Where are the electrons of the francium atom?

The francium atom has 87 electrons and a fixed nucleus, with H = Σᵢ(−½∇ᵢ² − 87/rᵢ) + W (continuum, nonrelativistic, atomic units), where W sums 1/rᵢⱼ over 3741 pairs. Let n count the electrons within R of the nucleus. Bound ⟨n⟩ in an exact ground state, of energy E, for R = 0.023, 0.079, 0.21, 0.62 and 4.3 bohr.

Bounds are rounded outwards (lower ones down, upper ones up). The gap and percentages come from the printed numbers.

The Hartree–Fock determinant [Rn] 7s ²S gives E ≤ −22475. So for any number t, a lower bound L on H + tn gives, in the ground state, t⟨n⟩ ≥ L − E ≥ L + 22475. Smearing the 87 electrons to Gaussians of width s lowers their repulsion, and their difference from a screening charge (charges q shaped like exp(−r²/a²)) has a positive Coulomb energy. Dropping that square gives Onsager's inequality W ≥ Σᵢu(rᵢ) − D, with u(r) = maxₛ[Σq erf(r/√(a² + s²))/r − 1/(√(2π)s)] and D = ΣΣqq′/√(π(a² + a′²)). That leaves independent electrons, whose lowest levels we add up. At t = 0, (q, a) = (4, 0.025), (16.1, 0.095), (38, 0.3), (26.9, 1) gives D ≤ 8768.68 (the unrounded sum of self-energies near 255, 1089, 1920, 289 and cross terms near 740, 570, 121, 2194, 486, 1105). At a few radii, with one term for each Gaussian and the smeared electron's self-energy last, adding the terms as rounded:

r | best s | u(r) | screened charge 87 − ru
0.01 | 0.013 | 154 + 189 + 143 + 30 − 31 = 485 | 82.2
0.03 | 0.017 | 112 + 182 + 142 + 30 − 23 = 443 | 73.7
0.1 | 0.036 | 39.9 + 134.6 + 136.9 + 30.2 − 11.1 = 330.5 | 54.0
0.3 | 0.086 | 13.3 + 53.6 + 104.6 + 29.4 − 4.6 = 196.3 | 28.1
1 | 0.31 | 4.00 + 16.10 + 37.96 + 22.15 − 1.29 = 78.92 | 8.1
3 | 1.2 | 1.33 + 5.36 + 12.66 + 8.91 − 0.33 = 27.93 | 3.2
10 | 4.2 | 0.400 + 1.609 + 3.797 + 2.687 − 0.095 = 8.398 | 3.0

Lower bounds on the filled levels of −½∇² − 87/r + u are 1s² −3314.60, 2s² −572.34, 2p⁶ −554.31, 3s² −142.54, 3p⁶ −133.41, 3d¹⁰ −115.98, 4s² −35.07, 4p⁶ −30.87, 4d¹⁰ −22.99, 4f¹⁴ −12.08, 5s² −7.57, 5p⁶ −5.98, 5d¹⁰ −3.21, 6s² −1.37, 6p⁶ −1.00, 6d −0.54, so E ≥ −14091.86 − 8768.68 ≥ −22861. That gap, 386 or 1.7% of the upper bound's size, gets divided by t, so t can't be small, while a large t distorts the atom.

The term tn is a barrier of radius R for t > 0, which bounds the count from below, and a well for t < 0, which bounds it from above. The screening is refitted each time. The table has the best t tried from a round series, and, if that gives information, a smaller and a larger one.

R | t | L | count
0.023 | 700 | −21524 | ≥ 1.3
0.023 | 1500 | −20147 | ≥ 1.5
0.023 | 3000 | −18074 | ≥ 1.4
0.023 | −700 | −24331 | ≤ 2.7
0.023 | −1500 | −26201 | ≤ 2.5
0.023 | −3000 | −30485 | ≤ 2.7
0.079 | 150 | −21422 | ≥ 7.0
0.079 | 300 | −20121 | ≥ 7.8
0.079 | 700 | −17515 | ≥ 7.0
0.079 | −150 | −24451 | ≤ 13.2
0.079 | −300 | −26219 | ≤ 12.5
0.079 | −700 | −31956 | ≤ 13.6
0.21 | 50 | −21511 | ≥ 19.2
0.21 | 100 | −20272 | ≥ 22.0
0.21 | 200 | −18317 | ≥ 20.7
0.21 | −50 | −24336 | ≤ 37.3
0.21 | −100 | −25984 | ≤ 35.1
0.21 | −200 | −29829 | ≤ 36.8
0.62 | 20 | −21701 | ≥ 38.7
0.62 | 50 | −20264 | ≥ 44.2
0.62 | 100 | −18599 | ≥ 38.7
0.62 | −20 | −24119 | ≤ 82.2
0.62 | −50 | −26296 | ≤ 76.5
0.62 | −100 | −30455 | ≤ 79.8
4.3 | 20 | −21403 | ≥ 53.6
4.3 | 50 | −19667 | ≥ 56.1
4.3 | 100 | −17489 | ≥ 49.8
4.3 | −700 | −83761 | ≤ 87.6 (no information)

For the barrier of height 100 and radius 0.21, (q, a) = (3.6, 0.024), (12.4, 0.086), (40.1, 0.32), (28.5, 1) gives D ≤ 7763.74 and, per electron, the lower bounds 1s² −3253.71, 2s² −505.22, 2p⁶ −488.62, 3s² −103.46, 3p⁶ −90.76, 3d¹⁰ −64.75, 4s² −29.65, 4p⁶ −25.46, 4d¹⁰ −18.05, 4f¹⁴ −13.00, 5s² −6.84, 5p⁶ −5.34, 5d¹⁰ −2.87, 6s² −1.42, 6p⁶ −1.08, 6d −0.64, so H + tn ≥ −12507.50 − 7763.74 ≥ −20272. Hence ⟨n⟩ ≥ (−20272 + 22475)/100 ≥ 22.0. Keeping the screening of t = 0 would give only 20.9.

For the well of depth 100 and radius 0.21, (q, a) = (4.6, 0.027), (21.6, 0.11), (32.2, 0.26), (26.6, 0.95) gives D ≤ 10106.44 and, per electron, the lower bounds 1s² −3372.44, 2s² −633.97, 2p⁶ −614.76, 3s² −193.05, 3p⁶ −186.96, 3d¹⁰ −175.14, 4s² −34.97, 4p⁶ −30.47, 4f¹⁴ −24.82, 4d¹⁰ −22.85, 5s² −7.18, 5p⁶ −5.59, 5d¹⁰ −3.06, 6s² −1.29, 6p⁶ −0.95, 5f −0.68, so H + tn ≥ −15876.84 − 10106.44 ≥ −25984. Hence ⟨n⟩ ≤ (−25984 + 22475)/(−100) ≤ 35.1. Keeping the screening of t = 0 would give only 36.7.

Taking the best rows, and that the count lies between 0 and 87:

R | subshells with ⟨r⟩ < R | determinant's count | certified count | enclosed charge 87 − ⟨n⟩
0.023 | 1s | 2.0 | 1.5 to 2.5 | 84.5 to 85.5
0.079 | 1s 2s 2p | 10.0 | 7.8 to 12.5 | 74.5 to 79.2
0.21 | 1s 2s 2p 3s 3p 3d | 27.8 | 22.0 to 35.1 | 51.9 to 65.0
0.62 | 1s 2s 2p 3s 3p 3d 4s 4p 4d 4f | 59.9 | 44.2 to 76.5 | 10.5 to 42.8
4.3 | 1s 2s 2p 3s 3p 3d 4s 4p 4d 4f 5s 5p 5d 6s 6p | 86.0 | 56.1 to 87.0 | 0.0 to 30.9

The intervals span 50%, 47%, 47%, 54% and 36% of the determinant's counts. On average at most 30.9 electrons lie beyond 4.3 bohr.